Li₃He¹⁰⁺ as an irregular cluster: a lower bound from the local energy, built term by term

An electron moves around these fixed nuclei, with positions (x, y, z) in bohr:
  1: charge 2 at (−1.6, −0.1, 0)
  2: charge 3 at (−0.4, −0.3, −0.1)
  3: charge 3 at (0, 0.8, 0)
  4: charge 3 at (0.8, −0.4, 0)
E is the ground-state energy. In atomic units, without the constant repulsion between the nuclei, H = −∇²/2 + V, where V is the sum over the nuclei of −(charge)/(distance from the nucleus). Write Δ for ∇².
A variational calculation with many Gaussians gives E ≈ −11.60 (computed). The task is to prove a lower bound without a basis set.

Terms that are alike share a coefficient, and are written as sums:
  Σ is over all the nuclei
  Σ_A is over nucleus 1
  Σ_B is over nucleus 2
  Σ_C is over nucleus 3
  Σ_D is over nucleus 4
  Σ_K is over the pair (2, 3), 1.2 apart
  Σ_L is over the pair (1, 2), 1.2 apart
  Σ_M is over the pair (2, 4), 1.2 apart
  Σ_N is over the pair (3, 4), 1.4 apart
Inside a sum, a is the electron's distance from the first nucleus and b from the second. So |∇a| = 1 and Δa = 2/a, and c = ∇a·∇b is the cosine of the angle between the directions to the two nuclei. Also r² = x² + y² + z².

The local energy of φ = exp(−S) is
  W = Hφ/φ = V + ΔS/2 − |∇S|²/2.
For any state ψ, integration by parts gives ⟨ψ|H − W|ψ⟩ = ∫|∇ψ − ψ∇φ/φ|²/2 ≥ 0, so E ≥ inf W (Barta's inequality). Here S must be finite inside the region. It may have cusps, but no kink across a surface, which would add a delta function to W. W is concave in the coefficients of S, so optimizing them is a convex problem with one constraint for each configuration, and only a few constraints are active. Adding a multiple of f to S changes W at the rate Δf/2 − ∇S·∇f. It can raise the best bound by at most its coefficient times the sum of these rates, weighted by the active constraints' Lagrange multipliers. Limits are for ε → 0⁺. Where W diverges, the constraint is that its leading coefficient is not negative, and the rates are those of that coefficient. The rates use the printed coefficients. Multipliers and optimized values are only computed. The multipliers add up to 1, apart from those where W diverges, and negligible ones are left out. “Proved” means that W ≥ the bound was verified for all configurations by interval arithmetic on boxes, with 1/r as a coordinate far away, and with each pole bounded through its coefficient. Proved bounds are rounded down, and the gaps and their percentages come from the bounds and E as printed.

Start with S = α Σ_A(a) + β Σ_B(a) + γ Σ_C(a) + δ Σ_D(a), a product of orbitals on all the nuclei. W's poles at the nuclei must not be negative, so α ≥ 2, β ≥ 3, γ ≥ 3 and δ ≥ 3. But far away all the ∇a are parallel, so |∇S|² tends to at least 121, and the best bound is only −121/2. S needs each cusp only near its own nucleus.

Each new term comes from a scan of simple ones, with additive constants sized from the variational calculation. Every candidate in turn is added, with all the coefficients roughly optimized, and one is picked by how close its bound comes to the computed E, with a penalty for a long formula. The other candidates shown are sampled afterwards, favouring those that gain, but leaving out any that beat it or nearly tie. Pairs of the candidates shown are tried too, though some may be skipped. A pair is kept only if it looks clearly better than those tried that include the term picked and have no tiny coefficient. The search also tries dropping a term that it added earlier. These tries are reported only when they are adopted.

Round 1. About 410 candidates are tried for a term ηf, including these:
  f = ln(Σ(exp(−3a))), for which, with m for the sum, ∇m = Σ((−3 exp(−3a))∇a), Δm = Σ((9 − 6/a) exp(−3a)) and Δf = Δm/m − |∇m|²/m².
  f = Σ_M(a/(1 + b)), Δf = Σ_M(2/(a(1 + b)) − 2a/(b(1 + b)²) − 2c/(1 + b)² + 2a/(1 + b)³).
  f = Σ_L(a/(0.5 + b)), Δf = Σ_L(2/(a(0.5 + b)) − 2a/(b(0.5 + b)²) − 2c/(0.5 + b)² + 2a/(0.5 + b)³).
  f = x²y²/(0.2 + r²)³, Δf = 2x²/(0.2 + r²)³ + 2y²/(0.2 + r²)³ − 66x²y²/(0.2 + r²)⁴ + 48r²x²y²/(0.2 + r²)⁵.
  f = ln(Σ_A(exp(−6a)) + Σ_B(exp(−6a)) + 0.7 Σ_C(exp(−6a)) + Σ_D(exp(−6a))).
With all the coefficients optimized again:
  f | best η | bound
  ln(Σ(exp(−3a))) | −0.94 | −12.4
  Σ_M(a/(1 + b)) | −5.2 | −37.3
  Σ_L(a/(0.5 + b)) | −0.95 | −34.9
  x²y²/(0.2 + r²)³ | no gain (meaning under about 1% of what is left to gain)
  ln(Σ_A(exp(−6a)) + Σ_B(exp(−6a)) + 0.7 Σ_C(exp(−6a)) + Σ_D(exp(−6a))) | −0.39 | −14.5
Keep ln(Σ(exp(−3a))), so that S = α Σ_A(a) + β Σ_B(a) + γ Σ_C(a) + δ Σ_D(a) + η ln(Σ(exp(−3a))).
With η = −0.93, δ = 0.34, γ = 0.36, β = 0.46 and α = 0.2, E ≥ −12.43 is proved, which leaves a gap of 0.83 to the computed E.
At the optimum, the active constraints are:
  (1) (0.07, 0.05, −0.37), 0.65 from nucleus 2: multiplier 0.632
  (2) (−0.56, −0.46, −0.14), 0.23 from nucleus 2: multiplier 0.3
  (3) (0.02, 0.9, 0), 0.10 from nucleus 3: multiplier 0.06
  (4) (0.89, −0.44, 0), 0.098 from nucleus 4: multiplier 0.008

Round 2. About 400 candidates are tried for a term ζf, including these:
  f = Σ_K(1/(0.5 + ab)), Δf = Σ_K(−2a/(b(0.5 + ab)²) − 2b/(a(0.5 + ab)²) − 2c/(0.5 + ab)² + 2a²/(0.5 + ab)³ + 2b²/(0.5 + ab)³ + 4abc/(0.5 + ab)³).
  f = ln(Σ_A(exp(−1.5a)) + 5 Σ_B(exp(−1.5a)) + Σ_C(exp(−1.5a)) + Σ_D(exp(−1.5a))).
  f = xyz/(0.5 + r²)³, Δf = 48r²xyz/(0.5 + r²)⁵ − 54xyz/(0.5 + r²)⁴.
  f = Σ_K(1/(0.2 + ab)), Δf = Σ_K(−2a/(b(0.2 + ab)²) − 2b/(a(0.2 + ab)²) − 2c/(0.2 + ab)² + 2a²/(0.2 + ab)³ + 2b²/(0.2 + ab)³ + 4abc/(0.2 + ab)³).
  f = ln(Σ_A(exp(−4a)) + 0.7 Σ_B(exp(−4a)) + Σ_C(exp(−4a)) + Σ_D(exp(−4a))).
  f = Σ_N(1/(a² + b²)), Δf = Σ_N(−12/(a² + b²)² + 8a²/(a² + b²)³ + 8b²/(a² + b²)³ + 16abc/(a² + b²)³).
With all the coefficients optimized again:
  f | rates at (1), (2), (3), (4) | weighted sum | best ζ | bound
  Σ_K(1/(0.5 + ab)) | 0.61, 2.4, −13, 1.7 | 0.34 | no gain
  ln(Σ_A(exp(−1.5a)) + 5 Σ_B(exp(−1.5a)) + Σ_C(exp(−1.5a)) + Σ_D(exp(−1.5a))) | 0.38, −0.94, −1.9, −2.3 | −0.17 | −2.4 | −12.11
  xyz/(0.5 + r²)³ | 0.26, 0.43, −0.00034, 0.0049 | 0.29 | 0.072 | −12.40
  Σ_K(1/(0.2 + ab)) | 1.8, 13, −22, 2.3 | 3.7 | no gain
  ln(Σ_A(exp(−4a)) + 0.7 Σ_B(exp(−4a)) + Σ_C(exp(−4a)) + Σ_D(exp(−4a))) | 4.7, −2.4, −23, −24 | 0.68 | 0.46 | −12.18
  Σ_N(1/(a² + b²)) | −0.93, 1.1, 1.5, 1.8 | −0.15 | no gain
Keep ln(Σ_A(exp(−1.5a)) + 5 Σ_B(exp(−1.5a)) + Σ_C(exp(−1.5a)) + Σ_D(exp(−1.5a))), so that S = α Σ_A(a) + β Σ_B(a) + γ Σ_C(a) + δ Σ_D(a) + η ln(Σ(exp(−3a))) + ζ ln(Σ_A(exp(−1.5a)) + 5 Σ_B(exp(−1.5a)) + Σ_C(exp(−1.5a)) + Σ_D(exp(−1.5a))).
With ζ = −2.4, η = −0.41, δ = 0.2, γ = 0.21, β = −1.3 and α = 0.1, E ≥ −12.13 is proved, which leaves a gap of 0.53.
At the optimum, the active constraints are:
  (1) (−0.01, 0.006, 0.277), 0.62 from nucleus 2: multiplier 0.5
  (2) (−0.476, −0.527, −0.157), 0.25 from nucleus 2: multiplier 0.33
  (3) (−0.12, 0.83, −0.14), 0.19 from nucleus 3: multiplier 0.17

Round 3. About 390 candidates are tried for a term κf, including these:
  f = ln(0.1 Σ_A(exp(−3a)) + Σ_B(exp(−3a)) + Σ_C(exp(−3a)) + Σ_D(exp(−3a))).
  f = Σ_L(a/(0.5 + b)).
  f = Σ_N(ln(a + b)), Δf = Σ_N(2/(a(a + b)) + 2/(b(a + b)) − 2(1 + c)/(a + b)²).
  f = xyz/(0.5 + r²)², Δf = 24r²xyz/(0.5 + r²)⁴ − 36xyz/(0.5 + r²)³.
With all the coefficients optimized again:
  f | rates at (1), (2), (3) | weighted sum | best κ | bound
  ln(0.1 Σ_A(exp(−3a)) + Σ_B(exp(−3a)) + Σ_C(exp(−3a)) + Σ_D(exp(−3a))) | 2.34, −0.930, −5.96 | −0.15 | −0.64 | −12.02
  Σ_L(a/(0.5 + b)) | 0.40, 2.5, 0.90 | 1.2 | 0.032 | −12.08
  Σ_N(ln(a + b)) | 0.96, −1.5, −0.18 | −0.046 | no gain
  xyz/(0.5 + r²)² | 0.0013, 0.60, −0.33 | 0.14 | no gain
Keep ln(0.1 Σ_A(exp(−3a)) + Σ_B(exp(−3a)) + Σ_C(exp(−3a)) + Σ_D(exp(−3a))), so that S = α Σ_A(a) + β Σ_B(a) + γ Σ_C(a) + δ Σ_D(a) + η ln(Σ(exp(−3a))) + ζ ln(Σ_A(exp(−1.5a)) + 5 Σ_B(exp(−1.5a)) + Σ_C(exp(−1.5a)) + Σ_D(exp(−1.5a))) + κ ln(0.1 Σ_A(exp(−3a)) + Σ_B(exp(−3a)) + Σ_C(exp(−3a)) + Σ_D(exp(−3a))).
With κ = −0.65, ζ = −2.2, η = 0.21, δ = 0.24, γ = 0.24, β = −1.2 and α = 0.12, E ≥ −12.03 is proved, which leaves a gap of 0.43.
At the optimum, the active constraints are:
  (1) (0.05, 0.06, −0.37), 0.64 from nucleus 2: multiplier 0.54
  (2) (−0.48, −0.51, −0.16), 0.23 from nucleus 2: multiplier 0.26
  (3) (−0.14, 0.84, −0.12), 0.19 from nucleus 3: multiplier 0.14
  (4) (0.78, −0.62, −0.03), 0.22 from nucleus 4: multiplier 0.04
  (5) (−1.16, −0.19, −0.05), 0.45 from nucleus 1: multiplier 0.02

Round 4. About 380 candidates are tried for a term νf, including these:
  f = Σ_N(1/(a + b)), Δf = Σ_N(−2/(a(a + b)²) − 2/(b(a + b)²) + 4(1 + c)/(a + b)³).
  f = xyz/(0.5 + r²)³.
  f = Σ_M(ln(0.5 + (a − b)²)), Δf = Σ_M(4(a − b)/(a(0.5 + (a − b)²)) − 4(a − b)/(b(0.5 + (a − b)²)) + 4(1 − c)/(0.5 + (a − b)²) + 8(a − b)²(c − 1)/(0.5 + (a − b)²)²).
  f = ln(Σ_A(exp(−3a)) + Σ_B(exp(−3a)) + 30 Σ_C(exp(−3a)) + Σ_D(exp(−3a))).
  f = Σ_L(a/(0.5 + b)).
  f = 1/Σ(1/(0.2 + a)), for which, with m for the sum, ∇m = Σ((−1/(0.2 + a)²)∇a), Δm = Σ(2/(0.2 + a)³ − 2/(a(0.2 + a)²)) and Δf = 2|∇m|²/m³ − Δm/m².
With all the coefficients optimized again:
  f | rates at (1), (2), (3), (4), (5) | weighted sum | best ν | bound
  Σ_N(1/(a + b)) | −0.35, 0.66, 0.54, 1.0, 0.32 | 0.10 | 0.096 | −12.01
  xyz/(0.5 + r²)³ | 0.26, 0.56, −0.25, −0.069, −0.0029 | 0.25 | 0.043 | −12.01
  Σ_M(ln(0.5 + (a − b)²)) | 3.7, −2.5, −1.5, −2.6, −1.0 | 1.0 | 0.023 | −12.00
  ln(Σ_A(exp(−3a)) + Σ_B(exp(−3a)) + 30 Σ_C(exp(−3a)) + Σ_D(exp(−3a))) | −1.9, 3.0, −6.7, 0.82, 0.79 | −1.1 | −0.076 | −11.96
  Σ_L(a/(0.5 + b)) | 0.076, 2.6, 1.1, 0.13, 4.6 | 0.97 | 0.024 | −12.00
  1/Σ(1/(0.2 + a)) | −0.13, −0.12, 0.37, 0.0043, 0.30 | −0.043 | −0.32 | −12.01
Keep ln(Σ_A(exp(−3a)) + Σ_B(exp(−3a)) + 30 Σ_C(exp(−3a)) + Σ_D(exp(−3a))), so that S = α Σ_A(a) + β Σ_B(a) + γ Σ_C(a) + δ Σ_D(a) + η ln(Σ(exp(−3a))) + ζ ln(Σ_A(exp(−1.5a)) + 5 Σ_B(exp(−1.5a)) + Σ_C(exp(−1.5a)) + Σ_D(exp(−1.5a))) + κ ln(0.1 Σ_A(exp(−3a)) + Σ_B(exp(−3a)) + Σ_C(exp(−3a)) + Σ_D(exp(−3a))) + ν ln(Σ_A(exp(−3a)) + Σ_B(exp(−3a)) + 30 Σ_C(exp(−3a)) + Σ_D(exp(−3a))).
With ν = −0.08, κ = −0.62, ζ = −2, η = 0.18, δ = 0.23, γ = 0.11, β = −1.03 and α = 0.1, E ≥ −11.98 is proved, which leaves a gap of 0.38.
At the optimum, the active constraints are:
  (1) (0.06, −0.08, −0.35), 0.57 from nucleus 2: multiplier 0.44
  (2) (−0.433, −0.404, −0.355), 0.28 from nucleus 2: multiplier 0.41
  (3) (−0.13, 0.84, −0.1), 0.17 from nucleus 3: multiplier 0.13
  (4) (−1.11, 0, −0.03), 0.50 from nucleus 1: multiplier 0.02

Round 5. About 370 candidates are tried for a term τf, including these:
  f = ln(Σ_A(exp(−6a)) + 1.5 Σ_B(exp(−6a)) + Σ_C(exp(−6a)) + Σ_D(exp(−6a))).
  f = ln(Σ(1/(2 + a))), for which, with m for the sum, ∇m = Σ((−1/(2 + a)²)∇a), Δm = Σ(2/(2 + a)³ − 2/(a(2 + a)²)) and Δf = Δm/m − |∇m|²/m².
  f = 1/Σ(1/(1 + a)), for which, with m for the sum, ∇m = Σ((−1/(1 + a)²)∇a), Δm = Σ(2/(1 + a)³ − 2/(a(1 + a)²)) and Δf = 2|∇m|²/m³ − Δm/m².
  f = ln(Σ_A(exp(−6a)) + 30 Σ_B(exp(−6a)) + Σ_C(exp(−6a)) + Σ_D(exp(−6a))).
  f = Σ_M(ln(a² + b²)), Δf = Σ_M(12/(a² + b²) − 4a²/(a² + b²)² − 4b²/(a² + b²)² − 8abc/(a² + b²)²).
  f = ln(Σ_A(exp(−3a)) + Σ_B(exp(−3a)) + 0.03 Σ_C(exp(−3a)) + Σ_D(exp(−3a))).
  f = Σ_K(ln(a + b)), Δf = Σ_K(2/(a(a + b)) + 2/(b(a + b)) − 2(1 + c)/(a + b)²).
With all the coefficients optimized again:
  f | rates at (1), (2), (3), (4) | weighted sum | best τ | bound
  ln(Σ_A(exp(−6a)) + 1.5 Σ_B(exp(−6a)) + Σ_C(exp(−6a)) + Σ_D(exp(−6a))) | 5.4, −1.1, −17, −5.5 | −0.40 | no gain
  ln(Σ(1/(2 + a))) | −0.017, 0.21, −0.30, −0.15 | 0.037 | 2.4 | −11.89
  1/Σ(1/(1 + a)) | −0.015, −0.15, 0.34, 0.14 | −0.021 | −1.9 | −11.94
  ln(Σ_A(exp(−6a)) + 30 Σ_B(exp(−6a)) + Σ_C(exp(−6a)) + Σ_D(exp(−6a))) | 0.87, −1.2, −14, 9.9 | −1.7 | −0.049 | −11.88
  Σ_M(ln(a² + b²)) | 2.8, −1.2, −2.1, −2.2 | 0.42 | 0.050 | −11.95
  ln(Σ_A(exp(−3a)) + Σ_B(exp(−3a)) + 0.03 Σ_C(exp(−3a)) + Σ_D(exp(−3a))) | 1.6, 0.072, 0.42, −3.7 | 0.71 | 0.069 | −11.92
  Σ_K(ln(a + b)) | 0.038, −1.5, 1.4, −1.1 | −0.44 | −0.23 | −11.89
Keep ln(Σ_A(exp(−6a)) + 30 Σ_B(exp(−6a)) + Σ_C(exp(−6a)) + Σ_D(exp(−6a))), so that S = α Σ_A(a) + β Σ_B(a) + γ Σ_C(a) + δ Σ_D(a) + η ln(Σ(exp(−3a))) + ζ ln(Σ_A(exp(−1.5a)) + 5 Σ_B(exp(−1.5a)) + Σ_C(exp(−1.5a)) + Σ_D(exp(−1.5a))) + κ ln(0.1 Σ_A(exp(−3a)) + Σ_B(exp(−3a)) + Σ_C(exp(−3a)) + Σ_D(exp(−3a))) + ν ln(Σ_A(exp(−3a)) + Σ_B(exp(−3a)) + 30 Σ_C(exp(−3a)) + Σ_D(exp(−3a))) + τ ln(Σ_A(exp(−6a)) + 30 Σ_B(exp(−6a)) + Σ_C(exp(−6a)) + Σ_D(exp(−6a))).
With τ = −0.05, ν = −0.09, κ = −0.53, ζ = −1.7, η = 0.13, δ = 0.24, γ = 0.1, β = −0.82 and α = 0.14, E ≥ −11.89 is proved, which leaves a gap of 0.29.
At the optimum, the active constraints are:
  (1) (−0.444, −0.363, −0.365), 0.28 from nucleus 2: multiplier 0.48
  (2) (0.0968, −0.0549, −0.343), 0.60 from nucleus 2: multiplier 0.36
  (3) (−0.12, 0.87, −0.07), 0.16 from nucleus 3: multiplier 0.08
  (4) (−0.05, 0.56, −0.28), 0.37 from nucleus 3: multiplier 0.05
  (5) (−1.13, 0.02, −0.03), 0.49 from nucleus 1: multiplier 0.03

Round 6. About 360 candidates are tried for a term ξf, including these:
  f = Σ_M(ab/(0.1 + a + b)), Δf = Σ_M(2a/(b(0.1 + a + b)) + 2b/(a(0.1 + a + b)) + 2c/(0.1 + a + b) − 2a(2 + c)/(0.1 + a + b)² − 2b(2 + c)/(0.1 + a + b)² + 4ab(1 + c)/(0.1 + a + b)³).
  f = 1/Σ(a), for which, with m for the sum, ∇m = Σ((1)∇a), Δm = Σ(2/a) and Δf = 2|∇m|²/m³ − Δm/m².
  f = ln(Σ(a)), for which, with m for the sum, ∇m = Σ((1)∇a), Δm = Σ(2/a) and Δf = Δm/m − |∇m|²/m².
  f = Σ_K(a/(a + b)), Δf = Σ_K(2/(a(a + b)) − 2(2 + c)/(a + b)² − 2a/(b(a + b)²) + 4a(1 + c)/(a + b)³).
  f = Σ_M(ab/(0.5 + a + b)), Δf = Σ_M(2a/(b(0.5 + a + b)) + 2b/(a(0.5 + a + b)) + 2c/(0.5 + a + b) − 2a(2 + c)/(0.5 + a + b)² − 2b(2 + c)/(0.5 + a + b)² + 4ab(1 + c)/(0.5 + a + b)³).
With all the coefficients optimized again:
  f | rates at (1), (2), (3), (4), (5) | weighted sum | best ξ | bound
  Σ_M(ab/(0.1 + a + b)) | −0.19, −0.26, −0.77, 0.18, −0.66 | −0.26 | −0.26 | −11.848
  1/Σ(a) | 0.17, −0.013, 0.028, −0.085, −0.0064 | 0.075 | 1.5 | −11.800
  ln(Σ(a)) | −0.52, 0.14, 0.052, 0.47, 0.10 | −0.17 | −0.64 | −11.806
  Σ_K(a/(a + b)) | −0.12, −0.37, −1.6, −0.34, −0.28 | −0.34 | −0.15 | −11.850
  Σ_M(ab/(0.5 + a + b)) | −0.10, −0.15, −0.75, 0.20, −0.61 | −0.17 | −0.29 | −11.859
Keep 1/Σ(a), so that S = α Σ_A(a) + β Σ_B(a) + γ Σ_C(a) + δ Σ_D(a) + η ln(Σ(exp(−3a))) + ζ ln(Σ_A(exp(−1.5a)) + 5 Σ_B(exp(−1.5a)) + Σ_C(exp(−1.5a)) + Σ_D(exp(−1.5a))) + κ ln(0.1 Σ_A(exp(−3a)) + Σ_B(exp(−3a)) + Σ_C(exp(−3a)) + Σ_D(exp(−3a))) + ν ln(Σ_A(exp(−3a)) + Σ_B(exp(−3a)) + 30 Σ_C(exp(−3a)) + Σ_D(exp(−3a))) + τ ln(Σ_A(exp(−6a)) + 30 Σ_B(exp(−6a)) + Σ_C(exp(−6a)) + Σ_D(exp(−6a))) + ξ/Σ(a).
With ξ = 1.5, τ = −0.06, ν = −0.12, κ = −0.5, ζ = −1.5, η = 0.09, δ = 0.34, γ = 0.15, β = −0.59 and α = 0.22, E ≥ −11.808 is proved, which leaves a gap of 0.21.

In all, S = 0.22 Σ_A(a) − 0.59 Σ_B(a) + 0.15 Σ_C(a) + 0.34 Σ_D(a) + 0.09 ln(Σ(exp(−3a))) − 1.5 ln(Σ_A(exp(−1.5a)) + 5 Σ_B(exp(−1.5a)) + Σ_C(exp(−1.5a)) + Σ_D(exp(−1.5a))) − 0.5 ln(0.1 Σ_A(exp(−3a)) + Σ_B(exp(−3a)) + Σ_C(exp(−3a)) + Σ_D(exp(−3a))) − 0.12 ln(Σ_A(exp(−3a)) + Σ_B(exp(−3a)) + 30 Σ_C(exp(−3a)) + Σ_D(exp(−3a))) − 0.06 ln(Σ_A(exp(−6a)) + 30 Σ_B(exp(−6a)) + Σ_C(exp(−6a)) + Σ_D(exp(−6a))) + 1.5/Σ(a)
gives E ≥ −11.808. The gap is 1.8% of the binding energy, −E.